Rabi-coupled bosons on the strained honeycomb lattice at filling 1

Each site of the infinite strained honeycomb lattice (zigzag chains, joined by vertical bonds) holds any number of bosons a and b, with n = n_a + n_b. A site has 2 zigzag bonds and 1 vertical bond.
H = −Σ_zigzag K_ij − ½ Σ_vertical K_ij + Σ u_i, with K_ij = a_i†a_j + b_i†b_j + h.c. and u = 3n_a(n_a − 1) + 3n_b(n_b − 1) − (2/3)(a†b + b†a).
Bound e, the lowest energy per site at mean density ⟨n⟩ = 1.

Bounds and percentage ranges are rounded outwards (lower ends down, upper ends up). Gaps and other percentages come from the printed numbers.

Anderson's bound writes H as a sum of overlapping cluster Hamiltonians h, each at least its lowest level. A chemical potential handles the density: replacing u by v = u + 1.2n shifts e by 1.2. Each h conserves N = Σ n, so small N can be diagonalized (levels at or near the minimum are rounded down, to certified floors). For the tail of large N, h is bounded by a sum of one-site floors, since ±K_ij ≤ n_i + n_j, and minimizing over the composition, with a†b + b†a ≤ n, gives u ≥ (3/2)n² − (11/3)n.
A zigzag bond has h = −K₁₂ + 0.4(v₁ + v₂). On |b, b⟩, |a, b⟩, |a, a⟩, |b², 0⟩, |ab, 0⟩, |a², 0⟩ (symmetrized) it is [0.96, −(4/15)√2, 0, −2, 0, 0; −(4/15)√2, 0.96, −(4/15)√2, 0, −2, 0; 0, −(4/15)√2, 0.96, 0, 0, −2; −2, 0, 0, 3.36, −(4/15)√2, 0; 0, −2, 0, −(4/15)√2, 0.96, −(4/15)√2; 0, 0, −2, 0, −(4/15)√2, 3.36]. For N = 0…5 the lowest levels are 0, −0.787, −1.2823, −1.268, −0.802, 0.341. For whole n the floor is 0.6n² − (149/75)n ≥ 2n − 6.56 on each end, so h ≥ 2N − 13.12, which is at least −1.12 from N = 6 on.
A vertical bond has 1/2 times the h of a zigzag bond.
So e ≥ −1.2 − 1.2823 + 1/2 × (−0.6412) ≥ −2.803.

For the star of bonds around a site, let h be 0.58u + 0.86n at the centre, plus the mean of 0.35u + 0.73n − K over its 2 zigzag neighbours, plus 0.07u + 0.19n − 0.25K for its vertical neighbour. For N = 0…7 the lowest levels are 0, −0.405, −0.65, −0.757, −0.7606, −0.674, −0.493, −0.21, and none is below 0.181 from there to N = 12. For whole n the floor is 0.87n² − (151/60)n ≥ 0.7n − 443/150 on the centre, 0.2625n² − (233/300)n ≥ 0.7n − 2.0675 on each of 2 tips and 0.105n² − (19/60)n ≥ 0.7n − 59/24 on one tip, so h ≥ 0.7N − 716/75, which is at least −0.4467 from N = 13 on. The stars add up to H with u replaced by u + 1.78n, so e ≥ −1.78 − 0.7606 ≥ −2.541.

Trial states bound e from above. The best Gutzwiller product of one-site states that was found has probabilities P(0), P(1), … ≈ 0.273, 0.484, 0.215, 0.027, 0.001, <0.001, … with |⟨a⟩| = 0.66 and |⟨b⟩| = 0.66. From its unrounded amplitudes, on-site energy −0.1412 and hopping −2.1907 give e ≤ −2.331. Products of clusters of 2 sites, holding 1/2 of the zigzag bonds, give −2.360. Those of 3 sites, holding 2/3 of the zigzag bonds, give −2.373.

In the table, a cluster's bonds first have equal weights within a class, each with its share of its ends. Then each u, n and bond gets its own weight. The chemical potential is optimized for every entry. Sectors up to the listed N (lower for a row's smaller clusters) are certified one by one, on symmetric states, which hold the lowest level by Perron–Frobenius. Gaps from the reweighted bounds to −2.373 are relative to T = 2.20, the size of the hopping energy in the cluster product.
clusters | sites | N ≤ | states in the largest sector | e ≥ (equal) | e ≥ (reweighted) | gap | seconds
bonds | 2, 2 | 18 | 670 | −2.803 | −2.803 | 20% | 0.6
pairs of adjacent bonds of one class + vertical bonds | 3, 2 | 10 | 1547 | −2.654 | −2.647 | 12% | 0.4
stars | 4 | 12 | 26244 | −2.544 | −2.541 | 7.6% | 4

Once averaged over the lattice's symmetries, a state has the same ⟨n⟩, ⟨u⟩ and ⟨K⟩ throughout each class, and reweighting exploits that. The optimum of the equally weighted stars has these uncertified averages:
part | averages | its best share of the class's u or K
α: 1 site of degree 3 | ⟨n⟩ = 1.00, ⟨u⟩ = −0.205 | 0.58
β: 2 sites of degree 1 | ⟨n⟩ = 1.00, ⟨u⟩ = −0.260 | 0.35
γ: 1 site of degree 1 | ⟨n⟩ = 0.99, ⟨u⟩ = −0.292 | 0.07
2 zigzag bonds α–β | ⟨K⟩ = 1.86 | 1.00
1 vertical bond α–γ | ⟨K⟩ = 1.79 | 1.00
After reweighting, ⟨u⟩ = −0.233 on sites, ⟨K⟩ = 1.86 on zigzag bonds and ⟨K⟩ = 1.80 on vertical bonds. Leaving the weights of n or of u unoptimized gives −2.541 or −2.544. With all weights free, also making equivalent sites agree on every P(n) up to n = 4 gives −2.539. At the reweighted optimum (−2.541) the 4-site cluster has N = 4, and P(n) ≈ 0.253, 0.512, 0.219, 0.016, <0.001, … on a site of degree 3, against 0.267, 0.492, 0.216, 0.024, 0.001, <0.001, … in the cluster product. Thus −2.539 ≤ e ≤ −2.373, and the Gutzwiller bound is too high by 1.9% to 9.5% of T.

With the hopping scaled by s, using reweighted pairs of adjacent bonds of one class + vertical bonds:
s | e ≥ | Gutzwiller e ≤
1/4 | −0.971 | −0.850
1/2 | −1.497 | −1.293
3/4 | −2.063 | −1.796
5/4 | −3.239 | −2.888
3/2 | −3.836 | −3.459
2 | −5.046 | −4.627
As e is concave in s, the true hopping energy at s = 1 is at least (−5.046 + 2.373)/1 = −2.673 and at most (−2.373 + 0.971)/0.75 < −1.869.